Density-matrix conditions for a seven-site cluster with 13 bonds in the Hubbard model

The seven sites have one orbital each, and the 13 bonds are 1–2–…–7, 1–7, 2–7, 3–5, 3–6, 4–6, 4–7 and 5–7. The Hamiltonian is H = −t Σ hᵢⱼ + Σ εᵢnᵢ + U Σ nᵢ↑nᵢ↓, where hᵢⱼ = Σσ (c†ᵢσ cⱼσ + h.c.) hops along a bond. Here t = 1 and U = 12, so energies are in units of t. The site energy εᵢ is 2 on site 1, and 0 elsewhere.

We bound E₀, the lowest energy of this finite lattice model with six electrons and any spin, by minimizing ⟨H⟩ under conditions that every two-electron density matrix obeys. The dual solutions are verified in interval arithmetic.

Bounds are rounded outwards (lower ones down, upper ones up). Gaps, gains and their percentages come from the printed numbers, and those marked ≤ are rounded up.

The one-electron levels are −3.892, −0.903, −0.096, 1 (twice), 2.269 and 2.622, so six free electrons close a shell below a gap of 1.096. The best determinant found, which breaks spin symmetry with |n↑ − n↓| up to 0.96, gives E₀ ≤ −2.158 and a Lanczos vector of spin 0 over 1225 determinants gives E₀ ≤ −3.158, a correlation energy of 1.000.

Averaged over spin rotations and the six permutations of the sites that preserve H, the one- and two-electron density matrices have 244 distinct entries, which fix ⟨H⟩ and are tied by ⟨Σnᵢ⟩ = 6 and ⟨c†c(Σnᵢ − 6)⟩ = 0. Condition D asks for ⟨A†A⟩ ≥ 0 for every combination A of products cc, which gives blocks of 28 singlet and 21 triplet pairs. Alone, it lets all 15 electron pairs take the ground state of two electrons with the one-body terms divided by 5. That energy is at least −1.2817 for a singlet and −0.9592 for a triplet, so E₀ ≥ 15×(−1.2817) = −19.2255. This puts 5.19 electrons in one orbital.

Q does the same for c†c†, and G for c†c less a constant, with 49 charge and 49 spin operators. T1 and T2 ask for ⟨A†A + AA†⟩ ≥ 0 with A made of ccc or of c†cc, in which three-electron terms cancel; T2 has 343 spin-½ and 147 spin-3/2 operators. Symmetry splits the blocks further.

conditions | largest block | seconds | E₀ ≥ | gap/correlation energy
DQ | 22 | 0.08 | −5.910 | 275%
DG | 37 | 0.1 | −4.303 | 115%
DQG | 37 | 0.2 | −4.229 | 107%
DQG + T1 | 76 | 0.3 | −3.881 | 72%
DQG + T2 terms within a bond | 63 | 0.2 | −4.107 | 95%
DQG + T2 terms on any two sites | 99 | 0.3 | −3.933 | 78%
DQG + T1 + T2 | 234 | 3.1 | −3.587 | 43%

The optima found violate the missing conditions by these lowest eigenvalues, for A with a unit vector of coefficients over distinct products of spin orbitals.

optimum | Q (singlet, triplet) | G (charge, spin) | T1 (spin ½, 3/2) | T2 (spin ½, 3/2)
D | −1.7, −1.7 | −1.9, −10 | −1.8, −1.8 | −10, −10
DQ | imposed | −0.33, −0.49 | −0.16, −0.11 | −0.55, −0.58
DG | −0.043, ≥ 0 | imposed | −0.075, −0.052 | −0.11, −0.073
DQG | imposed | imposed | −0.055, −0.036 | −0.095, −0.079
DQG + T1 | imposed | imposed | imposed | −0.046, −0.065

A most violated T2 operator at the DQG optimum has 2%, 61% and 37% of its weight on one, two and three sites. Of the 0.642 that T1 and T2 gain together, T1 alone brings 54% and T2 within bonds 19%. Taking one block out of DQG lowers its unrounded bound by 2.281 for D's singlets, 0.491 for G's spin block, 0.140 for G's charge block, 0.074 for Q's singlets and 0.015 for D's triplets, and by under 0.001 for Q's triplets. Some of the uncertified optimal moments compare with the symmetry-averaged trial state's as follows.

moment | DQ | DQG | all five | trial state
⟨n₁⟩ | 0.749 | 0.735 | 0.652 | 0.565
⟨n₂⟩ | 0.885 | 0.880 | 0.881 | 0.854
⟨n₃⟩ | 0.903 | 0.908 | 0.920 | 0.954
⟨n₄⟩ | 0.862 | 0.875 | 0.903 | 0.943
⟨n₇⟩ | 0.879 | 0.851 | 0.837 | 0.799
⟨n₁↑n₁↓⟩ | 0.002 | 0.004 | 0.007 | 0.008
⟨n₂↑n₂↓⟩ | 0.012 | 0.017 | 0.021 | 0.023
⟨n₃↑n₃↓⟩ | 0.006 | 0.009 | 0.014 | 0.017
⟨n₄↑n₄↓⟩ | 0.005 | 0.010 | 0.015 | 0.019
⟨n₇↑n₇↓⟩ | 0.009 | 0.018 | 0.022 | 0.026
⟨h₁₂⟩ | 1.091 | 0.837 | 0.794 | 0.884
⟨h₁₇⟩ | 0.991 | 0.799 | 0.756 | 0.841
⟨h₂₃⟩ | 0.510 | 0.462 | 0.419 | 0.343
⟨h₂₇⟩ | 0.744 | 0.613 | 0.635 | 0.750
⟨h₃₄⟩ | 0.473 | 0.409 | 0.382 | 0.312
⟨S₁·S₂⟩ | −0.691 | −0.328 | −0.283 | −0.280
⟨S₁·S₇⟩ | −0.598 | −0.245 | −0.169 | −0.149
⟨S₂·S₃⟩ | −0.115 | −0.090 | −0.111 | −0.074
⟨S₂·S₇⟩ | −0.307 | −0.154 | −0.203 | −0.257
natural occupation 2 | 1.777 | 1.501 | 1.422 | 1.439
natural occupation 3 | 0.982 | 0.975 | 0.961 | 0.952
natural occupation 4 | 0.525 | 0.627 | 0.699 | 0.772
natural occupation 5 | 0.525 | 0.627 | 0.699 | 0.772

As the electron number N varies, the first three rungs give these lower bounds.

N | best determinant | trial spin | E₀ ≤ | DQ | DG | DQG | last gap/correlation energy
2 | −5.80930 | 0 | −6.84459 | −6.84460 | −6.84460 | −6.84460 | ≤0.01%
3 | −5.871 | 1/2 | −7.260 | −7.930 | −7.397 | −7.376 | 8.4%
4 | −5.175 | 0 | −6.652 | −7.990 | −7.106 | −7.078 | 29%
5 | −3.750 | 1/2 | −5.121 | −7.379 | −6.001 | −5.920 | 58%
6 | −2.158 | 0 | −3.158 | −5.910 | −4.303 | −4.229 | 107%
7 | 0.517 | 1/2 | 0.092 | −2.141 | −0.812 | −0.649 | 174%
8 | 9.867 | 1 | 9.509 | 7.539 | 6.306 | 8.622 | 248%